Ground-state conditions on ⟨X⟩ for the transverse-field Ising ferromagnet on an eight-coordinated hexagonal net, J = (−1, −1), h = 2.5

Spins 1/2 with Pauli matrices X, Y, Z sit on an infinite eight-coordinated hexagonal net. Its 3D cell has three sites (A1 to A3), and A2(0,1,0) is A2 shifted by (0,1,0) cells. Each cell's twelve bonds form two symmetry classes:
class 1, J₁ = −1: A1–A2, A1–A2(0,1,0), A1–A3, A1–A3(1,1,0), A2–A3(0,0,1), A2–A3(1,0,1) (making a connected net)
class 2, J₂ = −1: A1–A2(−1,−1,0), A1–A2(1,2,0), A1–A3(−1,0,0), A1–A3(2,1,0), A2–A3(0,1,1), A2–A3(1,−1,1) (making separate nets)
H = Σ J ZᵢZⱼ − h Σ Xᵢ counts each bond once, with h = 2.5. Bound x, the mean of ⟨X⟩ over the sites, from both sides, for every periodic state that has the least energy per site, e.

Bounds and ranges are rounded outwards (lower ends down, upper ends up). Widths and percentages come from the printed numbers.

Let z₁, z₂ be the means of ⟨ZZ⟩ over each class and x that of ⟨X⟩ over the sites. Then e = −2z₁ − 2z₂ − 2.5 x. A ground state is stationary, ⟨[H, O]⟩ = 0 for any local O. It is also stable, ⟨P†[H, P]⟩ ≥ 0, as no local operator P can lower its energy (Bratteli–Kishimoto–Robinson). Both conditions are linear in the state, so they survive averaging over symmetries.

Call A1 site 0 and its neighbours A2, A3, A2(0,1,0), A3(1,1,0), A3(−1,0,0), A2(−1,−1,0), A2(1,2,0), A3(2,1,0) sites 1 to 8. Then
  [H, Z₀]/2i = 2.5 Y₀
  [H, Y₀]/2i = −2.5 Z₀ + X₀Z₁ + X₀Z₂ + X₀Z₃ + X₀Z₄ + X₀Z₅ + X₀Z₆ + X₀Z₇ + X₀Z₈
For P = aZ₀ + ibY₀, stability reads a²(2.5 x) + 2ab(2.5) + b²(2.5 x + 4z₁ + 4z₂) ≥ 0 for all real a and b. So x > 0 and, since |⟨ZZ⟩| ≤ 1, the determinant gives 2.5 x² + 8x ≥ 2.5. That alone proves x ≥ 0.286.
Stationarity of Y₀Z₁, with equivalent strings merged, is
  x + 2.5 ⟨Y₀Y₁⟩ − 2.5 z₁ + ⟨X₀Z₁Z₂⟩ + ⟨X₀Z₁Z₃⟩ + ⟨X₀Z₁Z₄⟩ + ⟨X₀Z₁Z₅⟩ + ⟨X₀Z₁Z₆⟩ + ⟨X₀Z₁Z₇⟩ + ⟨X₀Z₁Z₈⟩ = 0.

Any state bounds e from above. These repeat a unit along the given cell vectors, perhaps with commuting or disjoint gates on top, so that interval arithmetic can evaluate them on the infinite lattice.
optimized unit | repeated by | e ≤
three unentangled spins | (1,0,0) (0,1,0) (0,0,1) | −4.3906
three spins with 12 commuting gates exp(−iθSᶻSᶻ), one a bond, in local axes | (1,0,0) (0,1,0) (0,0,1) | −4.3919
one 15-site cluster | (3,2,0) (1,−1,0) (0,1,1) | −4.3911
one 15-site cluster joined by three 4-site and one 3-site gate | (2,−1,0) (1,2,0) (1,0,1) | −4.3914

The matrix ⟨P†Q⟩ over any list of operators is positive semidefinite in every state. A ground state averaged over symmetries keeps its energy, so entries can be equated under translations and 6 point operations, and many vanish or coincide by spin symmetries and time reversal. Optimizing over the remaining entries, or moments, is a semidefinite program, whose dual certificate is verified in interval arithmetic. The list is centred on A1, with 1 included, and reach is the sum of an operator's sites' distances from the centre, in bonds. This positivity uses X, Y, Z to reach 1 (27); H's own bond strings to reach 1 (8); other Pauli strings on bonds to reach 1 (64). Stability uses X, Y, Z to reach 1 (27); bond strings to reach 1 (72). The equations come from those short products O of two listed operators whose commutator needs no new moment. Each row minimizes and maximizes x, and also e where no trial energy is assumed.
row | constraints | moments | equations | x | width, of the possible 2 | e | seconds for x
1 | positivity, and e at most the unentangled state's | 153 | 0 | 0.263 to 0.405 | 7.1% | ≥ −4.4082 | <0.1
2 | positivity, and e at most the best trial state's | 153 | 0 | 0.265 to 0.402 | 6.9% | ≥ −4.4082 | <0.1
3 | positivity and stationarity, with no trial state | 153 | 4 | −0.967 to 0.967 | 97% | −4.4081 to 4.4081 | <0.1
4 | row 3, and stability for P on one site | 153 | 4 | 0.312 to 0.967 | 33% | −4.4081 to −2.5034 | <0.1
5 | row 3, and stability for sums of one-site operators | 293 | 25 | 0.312 to 0.914 | 30% | −4.4053 to −2.6838 | 0.1
6 | row 5, with bond strings in those sums | 1308 | 109 | 0.314 to 0.904 | 30% | −4.3946 to −2.7770 | 3
7 | row 6 without stationarity | 1308 | 0 | 0.314 to 0.917 | 30% | −4.3951 to −2.7373 | 3
8 | row 6, and e at most the best trial state's | 1308 | 109 | 0.314 to 0.321 | 0.35% | ≥ −4.3946 | 4
9 | row 8 with longer lists | 2496 | 109 | 0.314 to 0.320 | 0.30% | ≥ −4.3941 | 21

Row 9 takes X, Y, Z to reach 2 (153) for positivity. The trial energy alone (row 2) leaves a window of 0.137, stability and stationarity alone (row 6) leave 0.59, and together (row 8) they leave 0.007. With no wavefunction at all, the conditions prove e ≤ −2.7770, which is weaker than even the unentangled state.

The rows' certificates aren't printed. Row 9 gives the best lower bound on e, and a trial state the best upper one. So −4.3941 ≤ e ≤ −4.3919. Quantum Monte Carlo on 1200 sites at temperature 1/10 gives an uncertified −4.3923 ± 0.0005.
The result is 0.314 ≤ x ≤ 0.320, from row 9. The unentangled state has 0.312, which is ruled out, and the best trial state has 0.315. Row 8 also bounds other symmetry-averaged means:
mean | proved range
z₁ | 0.897 to 0.902
z₂ | 0.897 to 0.902
ZZ on A1–A1(1,0,0) (2 steps apart) | 0.895 to 0.902
ZZ on A1–A1(0,1,0) (2 steps apart) | 0.892 to 0.902

At other fields, row 6 needs no trial state to give:
h | x | e | width of e's range, relative to its lower end
1 | 0.125 to 0.796 | −4.0626 to −1.3098 | 68%
1.5 | 0.187 to 0.840 | −4.1412 to −1.8093 | 56%
2 | 0.251 to 0.876 | −4.2516 to −2.2961 | 46%
3 | 0.378 to 0.924 | −4.5710 to −3.2562 | 29%
3.5 | 0.443 to 0.939 | −4.7819 to −3.7356 | 22%
4.5 | 0.573 to 0.960 | −5.3112 to −4.6989 | 12%